Bottom of the lowest band, from local energies, in a triclinic lattice with space group P1

A particle in the infinite continuum has H = −∇² + V, where

V = 0.8 C₁ − 0.8 C₂ + 0.8 C₃ − 0.6 C₄
C₁ = cos x
C₂ = cos y
C₃ = cos z
C₄ = sin(x − y)

The coordinates are the phases bᵢ·r of the cell's reciprocal basis, so ∇² = ∂x² + 0.5∂x∂y + 0.25∂x∂z + 1.25∂y² + 0.75∂y∂z + 1.5∂z², with energies in units of ħ²b₁²/2m. Reciprocal vectors G = (h, j, l) have integer entries, and |G|² = h² + 0.5hj + 0.25hl + 1.25j² + 0.75jl + 1.5l². Bound the least energy E₀, which is measured from V's mean.

Bounds are rounded outwards (lower ones down, upper ones up). Percentages come from the printed numbers.

Term by term V ≥ −(0.8×1 + 0.8×1 + 0.8×1 + 0.6×1) = −3, and subdividing the cell proves V ≥ v = −2.72. To improve on E₀ ≥ −2.72, write H = (∇ + ∇S)†·(∇ + ∇S) + ε, with S real and periodic. Here ε = V + ∇²S − |∇S|² is the local energy of exp(−S). The first term is nonnegative and annihilates exp(−S), so min ε ≤ E₀ ≤ max ε (Barta).

Build S from C₁, C₂, C₃ and C₄. Each symmetrized wave C below has −∇²C = tC, so its coefficient in ∇Cᵢ·∇Cⱼ is that in CᵢCⱼ times (tᵢ + tⱼ − t)/2.

wave | t | size at most
C₁ | 1 | 1
C₂ | 1.25 | 1
C₃ | 1.5 | 1
C₄ | 1.75 | 1
C₅ = sin x | 1 | 1
C₆ = sin y | 1.25 | 1
C₇ = cos(x − y) | 1.75 | 1
C₈ = cos(y − z) | 2 | 1
C₉ = cos(x − z) | 2.25 | 1
C₁₀ = cos(x + y) | 2.75 | 1
C₁₁ = cos(x + z) | 2.75 | 1
C₁₂ = sin(x − y + z) | 2.75 | 1
C₁₃ = cos(y + z) | 3.5 | 1
C₁₄ = sin(x − y − z) | 3.75 | 1
C₁₅ = cos 2x | 4 | 1
C₁₆ = sin(2x − y) | 4.25 | 1
C₁₇ = sin(x − 2y) | 5 | 1
C₁₈ = cos 2y | 5 | 1
C₁₉ = cos 2z | 6 | 1
C₂₀ = cos(2x − 2y) | 7 | 1

C₁² = 1/2 + (1/2) C₁₅, so |∇C₁|² = 1/2 − (1/2) C₁₅
C₁C₂ = (1/2) C₇ + (1/2) C₁₀, so ∇C₁·∇C₂ = (1/8) C₇ − (1/8) C₁₀
C₁C₃ = (1/2) C₉ + (1/2) C₁₁, so ∇C₁·∇C₃ = (1/16) C₉ − (1/16) C₁₁
C₁C₄ = −(1/2) C₆ + (1/2) C₁₆, so ∇C₁·∇C₄ = −(3/8) C₆ − (3/8) C₁₆
C₂² = 1/2 + (1/2) C₁₈, so |∇C₂|² = 5/8 − (5/8) C₁₈
C₂C₃ = (1/2) C₈ + (1/2) C₁₃, so ∇C₂·∇C₃ = (3/16) C₈ − (3/16) C₁₃
C₂C₄ = (1/2) C₅ + (1/2) C₁₇, so ∇C₂·∇C₄ = (1/2) C₅ − (1/2) C₁₇
C₃² = 1/2 + (1/2) C₁₉, so |∇C₃|² = 3/4 − (3/4) C₁₉
C₃C₄ = (1/2) C₁₂ + (1/2) C₁₄, so ∇C₃·∇C₄ = (1/8) C₁₂ − (1/8) C₁₄
C₄² = 1/2 − (1/2) C₂₀, so |∇C₄|² = 7/8 + (7/8) C₂₀

For S = s₁C₁ + s₂C₂ + s₃C₃ + s₄C₄, ε has mean −0.5 s₁² − 0.625 s₂² − 0.75 s₃² − 0.875 s₄², and its terms include C₁ times 0.8 − s₁, C₂ times −0.8 − 1.25 s₂, C₃ times 0.8 − 1.5 s₃ and C₄ times −0.6 − 1.75 s₄.

The coefficients 0.8, −0.64, 8/15 and −12/35 would make ∇²S cancel V. Tuned for a term-by-term estimate, S = 0.2 C₁ − 0.097 C₂ + 0.41 C₃ − 0.3 C₄ gives
ε = −0.230705625 + 0.6 C₁ − 0.67875 C₂ + 0.185 C₃ − 0.075 C₄ − 0.0291 C₅ − 0.045 C₆ + 0.00485 C₇ + 0.01491375 C₈ − 0.01025 C₉ − 0.00485 C₁₀ + 0.01025 C₁₁ + 0.03075 C₁₂ − 0.01491375 C₁₃ − 0.03075 C₁₄ + 0.02 C₁₅ − 0.045 C₁₆ + 0.0291 C₁₇ + 0.005880625 C₁₈ + 0.126075 C₁₉ − 0.07875 C₂₀.
The waves add up to at most 2.0392 in size, so E₀ ≥ −2.270.

Tuned for the true minimum, S = 0.43 C₁ − 0.33 C₂ + 0.35 C₃ − 0.23 C₄ gives
ε = −0.298675 + 0.37 C₁ − 0.3875 C₂ + 0.275 C₃ − 0.1975 C₄ − 0.0759 C₅ − 0.074175 C₆ + 0.035475 C₇ + 0.0433125 C₈ − 0.0188125 C₉ − 0.035475 C₁₀ + 0.0188125 C₁₁ + 0.020125 C₁₂ − 0.0433125 C₁₃ − 0.020125 C₁₄ + 0.09245 C₁₅ − 0.074175 C₁₆ + 0.0759 C₁₇ + 0.0680625 C₁₈ + 0.091875 C₁₉ − 0.0462875 C₂₀.
At (π, 0, π), ε ≈ −1.125, and subdivision proves −1.230 ≤ ε ≤ 1.12 everywhere.

Since min ε is concave in S, it can be maximized numerically, and then proved by subdivision. The listed waves join S in order of their terms' sizes in the last ε above. The shortfall is measured from the upper end of −0.7892 ≤ E₀ ≤ −0.7891, which Ritz's method and a Schur complement give in 465 fully symmetric functions (the ground state is positive, so it has that symmetry).

waves in S | rounded coefficients of C₁, C₂, C₃, C₄ | E₀ ≥ | relative shortfall | time
C₁, C₂, C₃ and C₄ | 0.43, −0.32, 0.34, −0.23 | −1.230 | 56% | 0.1 s
+ C₁₅, C₁₉ | 0.55, −0.37, 0.45, −0.22 | −1.094 | 39% | 0.1 s
+ C₅, C₆, C₁₇ | 0.58, −0.39, 0.44, −0.26 | −1.074 | 36% | 0.1 s
+ C₈, C₁₃, C₁₆, C₁₈, C₂₀ | 0.56, −0.47, 0.44, −0.28 | −0.956 | 21% | 0.2 s
+ C₇, C₉, C₁₀, C₁₁, C₁₂, C₁₄ | 0.56, −0.47, 0.44, −0.27 | −0.916 | 16% | 0.4 s
+ 20 more from the previous row's ε | 0.59, −0.50, 0.47, −0.31 | −0.865 | 9.6% | 1.2 s

The dual of the first row minimizes the energy over densities subject only to the uncertainty relation ⟨−∇²⟩ ≥ (1/4) ⟨C₁⟩²/⟨1/2 − (1/2) C₁₅⟩ and those for other mixtures of C₁, C₂, C₃ and C₄. These means are uncertified:

mean of | relaxed density | ground state
C₁ | −0.54 | −0.55
C₂ | 0.64 | 0.50
C₃ | −0.59 | −0.44
C₄ | 0.54 | 0.34
−∇² | 0.50 | 0.61

Second-order perturbation theory gives −0.8²×(1/2)/1 − 0.8²×(1/2)/1.25 − 0.8²×(1/2)/1.5 − 0.6²×(1/2)/1.75 ≈ −0.8922, which is provably too low, by about 13% of |E₀|.